Casimir bounds for Cr₁₅ as a sawtooth chain of 7 triangles

All 15 sites are Cr³⁺ (s = 3/2). H = Σ J Sᵢ·Sⱼ over 21 bonds (model values, cm⁻¹):
J = 10 on 1–2, 2–3, 3–4, 4–5, 5–6, 6–7, 7–8, 8–9, 9–10, 10–11, 11–12, 12–13, 13–14, 14–15
J = 6 on 1–3, 3–5, 5–7, 7–9, 9–11, 11–13, 13–15
Bound E₀, the lowest of its 1.1×10⁹ energies, by splitting H into solvable pieces.

Bounds are rounded outwards (lower ones down, upper ones up). Gaps, the slack and its shares come from the printed numbers.

If H is a sum of pieces, E₀ is at least the sum of their lowest eigenvalues. S(A) sums the spins on the sites A, so S(A)² = Σ s(s+1) + 2Σ Sᵢ·Sⱼ. Two such spins of sizes a and b, coupled to c (written a ⊗ b → c), have S(A)·S(B) = [c(c+1) − a(a+1) − b(b+1)]/2. Images are under (1 15)(2 14)(3 13)(4 12)(5 11)(6 10)(7 9).

Minimizing each bond, E₀ ≥ −14×10×(3/2)×(3/2 + 1) − 7×6×(3/2)×(3/2 + 1) = −682.5. That would need S₃·S(1,2,4,5) = −4×3.75 = −15, below its minimum −10.5.

A star is a site with some of its neighbours. A linear program shares the couplings among stars:
  3 S₃·S(1,2,4,5) ≥ −3×(3/2)×(6 + 1) = −31.5; likewise S₁₃·S(11,12,14,15)
  3 S₅·S(3,4,6,7) ≥ −3×(3/2)×(6 + 1) = −31.5; likewise S₁₁·S(9,10,12,13)
  3 S₇·S(5,6,8,9) ≥ −3×(3/2)×(6 + 1) = −31.5; likewise S₉·S(7,8,10,11)
  3 S₁·S(2,3) ≥ −3×(3/2)×(3 + 1) = −18; likewise S₁₅·S(13,14)
  7 S₂·S(1,3) ≥ −7×(3/2)×(3 + 1) = −42; likewise S₁₄·S(13,15)
  7 S₄·S(3,5) ≥ −7×(3/2)×(3 + 1) = −42; likewise S₁₂·S(11,13)
  7 S₆·S(5,7) ≥ −7×(3/2)×(3 + 1) = −42; likewise S₁₀·S(9,11)
  7 S₈·S(7,9) ≥ −7×(3/2)×(3 + 1) = −42
Pairs in several pieces get their full J: 7 + 3 = 10 on 1–2, 2–3, 3–4, 4–5, 5–6, 6–7, 7–8; 2×3 = 6 on 1–3, 3–5, 5–7, 7–9 (and pairs equivalent by symmetry). So E₀ ≥ −2×31.5 − 2×31.5 − 2×31.5 − 2×18 − 2×42 − 2×42 − 2×42 − 42 = −519. No weights do better: ⟨Sᵢ·Sⱼ⟩ = −3.75 on 1–2, 3–4, 5–6, 10–11, 12–13, 14–15; −2.25 on 1–3, 2–3, 3–5, 4–5, 5–7, 6–7, 9–10, 9–11, 11–12, 11–13, 13–14, 13–15; −3 on 7–8, 7–9, 8–9 obeys all such inequalities at this energy. But it makes S(7,8,9)² = 11.25 + 2×(−3×3) = −6.75, below its minimum 0.75.

Adding triangles:
  3 S(1,2,3)² ≥ 3×(1/2)×(3/2) = 2.25; likewise S(13,14,15)²
  4 S₂·S(1,3) ≥ −4×(3/2)×(3 + 1) = −24; likewise S₁₄·S(13,15)
  3 S(3,4,5)² ≥ 3×(1/2)×(3/2) = 2.25; likewise S(11,12,13)²
  4 S₄·S(3,5) ≥ −4×(3/2)×(3 + 1) = −24; likewise S₁₂·S(11,13)
  3 S(5,6,7)² ≥ 3×(1/2)×(3/2) = 2.25; likewise S(9,10,11)²
  4 S₆·S(5,7) ≥ −4×(3/2)×(3 + 1) = −24; likewise S₁₀·S(9,11)
  3 S(7,8,9)² ≥ 3×(1/2)×(3/2) = 2.25
  4 S₈·S(7,9) ≥ −4×(3/2)×(3 + 1) = −24
Pairs in several pieces get their full J: 6 + 4 = 10 on 1–2, 2–3, 3–4, 4–5, 5–6, 6–7, 7–8 (and pairs equivalent by symmetry). Subtract the squares' s(s+1) terms, 63×3.75 = 236.25. So E₀ ≥ 2×2.25 − 2×24 + 2×2.25 − 2×24 + 2×2.25 − 2×24 + 2.25 − 24 − 236.25 = −388.5.

S(A)², S(B)² and S(A)·S(B) commute, so mixed pieces are solvable too, bonded or not:
  10 S₂·S(1,3) + 3 S(1,3)² is least at 3/2 ⊗ 2 → 1/2: 10×(−4.5) + 3×6 = −27 [2 images]
  10 S₄·S(3,5) + 3 S(3,5)² is least at 3/2 ⊗ 2 → 1/2: 10×(−4.5) + 3×6 = −27 [2 images]
  10 S₆·S(5,7) + 3 S(5,7)² is least at 3/2 ⊗ 2 → 1/2: 10×(−4.5) + 3×6 = −27 [2 images]
  10 S₈·S(7,9) + 3 S(7,9)² is least at 3/2 ⊗ 2 → 1/2: 10×(−4.5) + 3×6 = −27
Subtract the squares' s(s+1) terms, 42×3.75 = 157.5. So E₀ ≥ −2×27 − 2×27 − 2×27 − 27 − 157.5 = −346.5.

Any state's mean energy bounds E₀ from above. A collinear state with 2, 4, 6, 8, 10, 12, 14 down frustrates 1–3, 3–5, 5–7, 7–9, 9–11, 11–13, 13–15 and gives −14×22.5 + 7×13.5 = −220.5. In a coupled state Sᵢ acts as gᵢS(A) (projection theorem), with g = 1 at first. Joining A to B adds the energy K times the product S(A)·S(B), where K = Σ J gᵢgⱼ over the bonds between them:
  S₁₄ with S₁₅, 3/2 ⊗ 3/2 → 1: product (2 − 3.75 − 3.75)/2 = −2.75, K = 10, energy −27.5; g scales by 1/2 and 1/2.
  S₁ with S₂, 3/2 ⊗ 3/2 → 1: product (2 − 3.75 − 3.75)/2 = −2.75, K = 10, energy −27.5; g scales by 1/2 and 1/2.
  S(1,2) with S₃, 1 ⊗ 3/2 → 1/2: product (0.75 − 2 − 3.75)/2 = −2.5, K = 6×(1/2) + 10×(1/2) = 8, energy −20; g scales by (2 − 2.5)/0.75 = −2/3 and 5/3.
  S(1,2,3) with S₄, 1/2 ⊗ 3/2 → 1: product (2 − 0.75 − 3.75)/2 = −1.25, K = 10×(5/3) = 50/3, energy −125/6; g scales by (0.75 − 1.25)/2 = −1/4 and 5/4.
  S₁₃ with S(14,15), 3/2 ⊗ 1 → 1/2: product (0.75 − 3.75 − 2)/2 = −2.5, K = 10×(1/2) + 6×(1/2) = 8, energy −20; g scales by (3.75 − 2.5)/0.75 = 5/3 and −2/3.
  S₁₂ with S(13,14,15), 3/2 ⊗ 1/2 → 1: product (2 − 3.75 − 0.75)/2 = −1.25, K = 10×(5/3) = 50/3, energy −125/6; g scales by (3.75 − 1.25)/2 = 5/4 and −1/4.
  S(1,2,3,4) with S₅, 1 ⊗ 3/2 → 1/2: product (0.75 − 2 − 3.75)/2 = −2.5, K = 6×(−5/12) + 10×(5/4) = 10, energy −25; g scales by (2 − 2.5)/0.75 = −2/3 and 5/3.
  S₁₁ with S(12,13,14,15), 3/2 ⊗ 1 → 1/2: product (0.75 − 3.75 − 2)/2 = −2.5, K = 10×(5/4) + 6×(−5/12) = 10, energy −25; g scales by (3.75 − 2.5)/0.75 = 5/3 and −2/3.
  S₁₀ with S(11…15), 3/2 ⊗ 1/2 → 1: product (2 − 3.75 − 0.75)/2 = −1.25, K = 10×(5/3) = 50/3, energy −125/6; g scales by (3.75 − 1.25)/2 = 5/4 and −1/4.
  S(1…5) with S₆, 1/2 ⊗ 3/2 → 1: product (2 − 0.75 − 3.75)/2 = −1.25, K = 10×(5/3) = 50/3, energy −125/6; g scales by (0.75 − 1.25)/2 = −1/4 and 5/4.
  S(1…6) with S₇, 1 ⊗ 3/2 → 1/2: product (0.75 − 2 − 3.75)/2 = −2.5, K = 6×(−5/12) + 10×(5/4) = 10, energy −25; g scales by (2 − 2.5)/0.75 = −2/3 and 5/3.
  S(1…7) with S₈, 1/2 ⊗ 3/2 → 1: product (2 − 0.75 − 3.75)/2 = −1.25, K = 10×(5/3) = 50/3, energy −125/6; g scales by (0.75 − 1.25)/2 = −1/4 and 5/4.
  S(1…8) with S(10…15), 1 ⊗ 1 → 2: product (6 − 2 − 2)/2 = 1, K = 0, energy 0; g scales by 1/2 and 1/2.
  S(1…8,10…15) with S₉, 2 ⊗ 3/2 → 1/2: product (0.75 − 6 − 3.75)/2 = −4.5, K = 2×6×(−5/24) + 2×10×(5/8) = 10, energy −45.
So E₀ ≤ −2×27.5 − 2×20 − 5×125/6 − 3×25 − 45 = −1915/6, with S = 1/2.

method | certified E₀ | relative gap to −327.85
21 bonds | ≥ −682.50 | 108%
+ 75 stars | ≥ −519.00 | 58%
+ 7 triangles | ≥ −388.50 | 18%
7 pieces as above | ≥ −346.50 | 5.7%
SDP, ⟨O†O⟩ ≥ 0 for O linear in the spins (56 moments, <0.1 s) | ≥ −376.26 | 15%
SDP, O quadratic (2877 moments, 8 s) | ≥ −335.25 | 2.3%
collinear | ≤ −220.50 | 33%
coupled | ≤ −319.16 | 2.7%
matrix-product state (80 multiplets kept, S = 1/2, 1 s) | ≤ −327.85 | 0

Uncertified ⟨Sᵢ·Sⱼ⟩, averaged over images, in the matrix-product state (coupled state in brackets): −2.84 (−2.75) on 1–2, 0.08 (−1.25) on 1–3, −1.97 (−1.25) on 2–3, −2.79 (−2.08) on 3–4, 1.35 (1.04) on 3–5, −2.67 (−3.13) on 4–5, −2.77 (−2.08) on 5–6, 1.36 (0.99) on 5–7, −2.71 (−2.97) on 6–7, −2.74 (−2.45) on 7–8, 1.36 (0.94) on 7–9. The last split's slack, −327.85 + 346.5 = 18.65, divides among its pieces by how far their means in that state (from unrounded correlations) exceed their minima:
piece | mean | minimum | share with images
10 S₄·S(3,5) + 3 S(3,5)² | −23.93 | −27 | 33%
10 S₆·S(5,7) + 3 S(5,7)² | −24.1 | −27 | 31%
10 S₂·S(1,3) + 3 S(1,3)² | −25.12 | −27 | 20%
10 S₈·S(7,9) + 3 S(7,9)² | −24.1 | −27 | 16%